Temple and Schur bounds for Fe₄ as a sulfide-bridged cubane

All 4 sites are Fe³⁺ (s = 5/2). H = Σ J Sᵢ·Sⱼ over 6 bonds (model values, cm⁻¹):
J = 280 on 2–3
J = 250 on 1–2, 1–3, 1–4, 3–4
J = 200 on 2–4
Bound E(S), the lowest energy of total spin S, and find the ground state's spin.

Bounds are rounded outwards (lower ones down, upper ones up), and the squared elements w and the terms of Schur's sum are rounded up. Errors and differences come from the printed numbers.

With S(…) summing spins, H is H₀ = 200 S₂·S₄ + 250 S₁·S(2,4) + 250 S(1,2,4)·S₃ plus V = 30 S₂·S₃. If S(2,4) and S(1,2,4) have spins a and b, H₀ has Kambe's levels ε = −25 a(a+1) + 125 S(S+1) − 3937.5. Also 30 S₂·S₃ ≥ −30×(5/2)×(5/2 + 1) = −262.5.

By Weyl, a sector's nth level is at least its nth ε − 262.5; ρ is this bound for n = 2. Its first Kambe state has ⟨H⟩ = η ≥ E, where each bond of V adds J × projection factors × the dot product of the groups it joins. V's squared elements w to other states follow from 6j symbols, and only nonzero ones are listed. Temple gives E ≥ η − Σw/(ρ − η) if η < ρ. The Schur complement gives E ≥ L if L < ρ and Σ w/(ε − 262.5 − L) ≤ η − L.

S = 0, 6 multiplets: (a, b) = (5, 5/2) at ε = −4687.5, (4, 5/2) at −4437.5, (3, 5/2) at −4237.5, (2, 5/2) at −4087.5, …
  η = −4687.5 + 30×(6/7)×(−35/4) = −4912.5, and ρ = −4700.
  To (4, 5/2) at −4437.5: w = 30²×275/144 < 1719
  Temple: E ≥ −4912.5 − 1719/212.5 ≥ −4920.59.
  Schur: L = −4920.31 works, as 1719/220.31 ≤ 7.803 ≤ 7.81.

S = 1, 15 multiplets: (a, b) = (5, 5/2) at ε = −4437.5, (5, 7/2) at −4437.5, (4, 3/2) at −4187.5, (4, 5/2) at −4187.5, …
  η = −4437.5 + 30×(6/7)×(−31/4) = −64915/14, between −4636.786 and −4636.785. The lowest ε is degenerate, so Weyl's E ≥ −4700 stands.

Diagonalization certifies −4917.8635 ≤ E(0) ≤ −4917.8634. Errors from that upper end, relative to η − E ≈ −4912.5 + 4917.8634 = 5.3634, with Schur and Ritz keeping the lowest Kambe states exactly:
  Weyl: ≥ −4950 (599%)
  Temple: ≥ −4920.59 (51%)
  1 state: ≥ −4920.31 (46%), ≤ −4912.5 (100%)
  2 states: ≥ −4917.927 (1.2%), ≤ −4917.70 (3.0%)
  3 states: ≥ −4917.8649 (0.028%), ≤ −4917.8596 (0.071%)
Second-order perturbation theory, −4912.5 − 1719/250 ≈ −4919.38, is too low by 28% of η − E.

For other spins Weyl gives E(2) ≥ −4200 from (5, 5/2), E(3) ≥ −3450 from (5, 5/2), E(4) ≥ −2450 from (5, 5/2), and no less for the rest. So S = 0 is lowest, by between −4700 + 4917.8634 = 217.8634 and −4636.785 + 4917.8635 = 281.0785 cm⁻¹.